An SU(N) antiferromagnet on a graph of seven sites and 14 bonds

Each site has one of N colours A, B, …, and Pᵢⱼ swaps two sites. Enclose the lowest eigenvalue E₀ of
  (a) H = 4P₁₂ + 4P₁₃ + 4P₁₄ + 4P₂₄ + 4P₂₅ + 4P₂₆ + P₂₇ + 4P₃₄ + 4P₃₅ + 4P₃₆ + P₃₇ + 4P₄₆ + 2P₄₇ + P₅₇, with N = 3
  (b) H = P₁₂ + P₁₃ + 2P₁₄ + 2P₂₄ + P₂₅ + P₂₆ + P₂₇ + 2P₃₄ + P₃₅ + P₃₆ + P₃₇ + 2P₄₆ + P₄₇ + P₅₇, with N = 3

Bounds are rounded outwards (lower ones down, upper ones up). Percentages come from the rounded numbers as printed.

(a) Each swap is ±1, so E₀ ≥ −45. A group of sites is classified by Young diagrams of at most N rows, written by their row lengths. The sum of the swaps of a new site with the group equals the content of the new box, its column minus its row (Jucys and Murphy). Too few colours forbid the lowest contents. The swaps of two new sites with a group add up to their two contents minus their own swap, which must be 1 if their boxes share a row and −1 if they share a column. Split H into the left sides of
  (1/2)(P₁₂ + P₁₃ + P₂₅ + P₃₅) ≥ −1: adding 1 and 5 to {2, 3} gives at least 1 − 2 − 1 from (1, 1), −1 + 0 − 1 from (2)
  (1/2)(P₁₂ + P₁₄ + P₂₆ + P₄₆) ≥ −1: adding 1 and 6 to {2, 4} gives at least 1 − 2 − 1 from (1, 1), −1 + 0 − 1 from (2)
  (1/2)(P₁₃ + P₁₄ + P₃₆ + P₄₆) ≥ −1: adding 1 and 6 to {3, 4} gives at least 1 − 2 − 1 from (1, 1), −1 + 0 − 1 from (2)
  P₁₂ + P₁₃ + P₁₄ + P₂₆ + P₃₆ + P₄₆ ≥ −3: adding 1 and 6 to {2, 3, 4} gives at least 1 + 2 − 1 from (1, 1, 1), 0 − 2 − 1 from (2, 1), −1 + 0 − 1 from (3)
  (1/2)(P₂₅ + P₂₆ + P₃₅ + P₃₆) ≥ −1: adding 2 and 3 to {5, 6} gives at least 1 − 2 − 1 from (1, 1), −1 + 0 − 1 from (2)
  P₁₂ + P₂₄ + P₂₅ + P₂₆ + P₁₃ + P₃₄ + P₃₅ + P₃₆ ≥ −4: adding 2 and 3 to {1, 4, 5, 6} gives at least 0 − 1 + 1 from (2, 1, 1), −2 − 1 − 1 from (2, 2), 0 − 2 − 1 from (3, 1), −1 + 0 − 1 from (4)
  P₁₂ + P₂₄ + P₂₅ + P₂₆ + P₂₇ + P₁₃ + P₃₄ + P₃₅ + P₃₆ + P₃₇ ≥ −4: adding 2 and 3 to {1, 4, 5, 6, 7} gives at least 2 − 1 − 1 from (2, 2, 1), 0 + 1 − 1 from (3, 1, 1), −2 − 1 − 1 from (3, 2), 0 − 2 − 1 from (4, 1), −1 + 0 − 1 from (5)
  2(P₁₄ + P₂₄ + P₃₄ + P₄₆ + P₄₇) ≥ −4: site 4's box has content at least 1 − N = −2
  P₂₅ + P₃₅ + P₅₇ ≥ −2: site 5's box has content at least −2
The shared terms add up: 1/2 + 1/2 + 1 + 1 + 1 = 4 for P₁₂, P₁₃, P₂₅, P₃₅; 1/2 + 1/2 + 1 + 2 = 4 for P₁₄, P₄₆; 1/2 + 1 + 1/2 + 1 + 1 = 4 for P₂₆, P₃₆; 1 + 1 + 2 = 4 for P₂₄, P₃₄. So E₀ ≥ −21.

For an upper bound, take the antisymmetric states of colours ABC on sites 1, 2 and 4; ABC on sites 3, 5 and 6; A on site 7. A swap is −1 within a group, and between groups its mean is the chance that the two colours agree. So ⟨H⟩ = 4·(−1) + 4·(1/3) + 4·(−1) + 4·(−1) + 4·(1/3) + 4·(1/3) + 1/3 + 4·(1/3) + 4·(−1) + 4·(−1) + 1/3 + 4·(1/3) + 2·(1/3) + 1/3 = −35/3 ≤ −11.6666.

Hence −21 ≤ E₀ ≤ −11.6666, a gap of 35% of the trial energy's depth below the spectrum's mean (at 15). Numerically (uncertified) E₀ ≈ −19.1547, so the upper bound has 80% of the slack.

(b) Each swap is ±1, so E₀ ≥ −18. Split H into the left sides of
  (1/3)(P₁₂ + P₁₄ + P₂₆ + P₄₆) ≥ −2/3: adding 1 and 6 to {2, 4} gives at least 1 − 2 − 1 from (1, 1), −1 + 0 − 1 from (2)
  (1/3)(P₁₃ + P₁₄ + P₃₆ + P₄₆) ≥ −2/3: adding 1 and 6 to {3, 4} gives at least 1 − 2 − 1 from (1, 1), −1 + 0 − 1 from (2)
  (2/3)(P₁₂ + P₂₄ + P₂₅ + P₂₆ + P₂₇ + P₁₃ + P₃₄ + P₃₅ + P₃₆ + P₃₇) ≥ −8/3: adding 2 and 3 to {1, 4, 5, 6, 7} gives at least 2 − 1 − 1 from (2, 2, 1), 0 + 1 − 1 from (3, 1, 1), −2 − 1 − 1 from (3, 2), 0 − 2 − 1 from (4, 1), −1 + 0 − 1 from (5)
  (1/3)(P₁₄ + P₂₄ + P₃₄ + P₄₆) ≥ −2/3: site 4's box has content at least −2
  P₁₄ + P₂₄ + P₃₄ + P₄₆ + P₄₇ ≥ −2: site 4's box has content at least −2
  (1/3)(P₂₅ + P₃₅ + P₅₇) ≥ −2/3: site 5's box has content at least −2
  (1/3)(P₂₇ + P₃₇ + P₅₇) ≥ −2/3: site 7's box has content at least −2
  (1/3)P₅₇ ≥ −1/3
Here 1/3 + 1/3 + 1/3 = 1 for P₅₇; 1/3 + 2/3 = 1 for P₁₂, P₂₆, P₁₃, P₃₆; 1/3 + 1/3 + 1/3 + 1 = 2 for P₁₄, P₄₆; 2/3 + 1/3 + 1 = 2 for P₂₄, P₃₄; 2/3 + 1/3 = 1 for P₂₅, P₂₇, P₃₅, P₃₇. So E₀ ≥ −25/3 ≥ −8.3334.

For an upper bound, take the antisymmetric states of colours A on site 1; ABC on sites 2, 4 and 6; ABC on sites 3, 5 and 7. So ⟨H⟩ = 1/3 + 1/3 + 2·(1/3) + 2·(−1) + 1/3 − 1 + 1/3 + 2·(1/3) − 1 + 1/3 − 1 + 2·(−1) + 1/3 − 1 = −14/3 ≤ −4.6666.

Hence −8.3334 ≤ E₀ ≤ −4.6666, a gap of 34% of the trial energy's depth below the spectrum's mean (at 6). Numerically E₀ ≈ −7.6389, so the upper bound has 81% of the slack.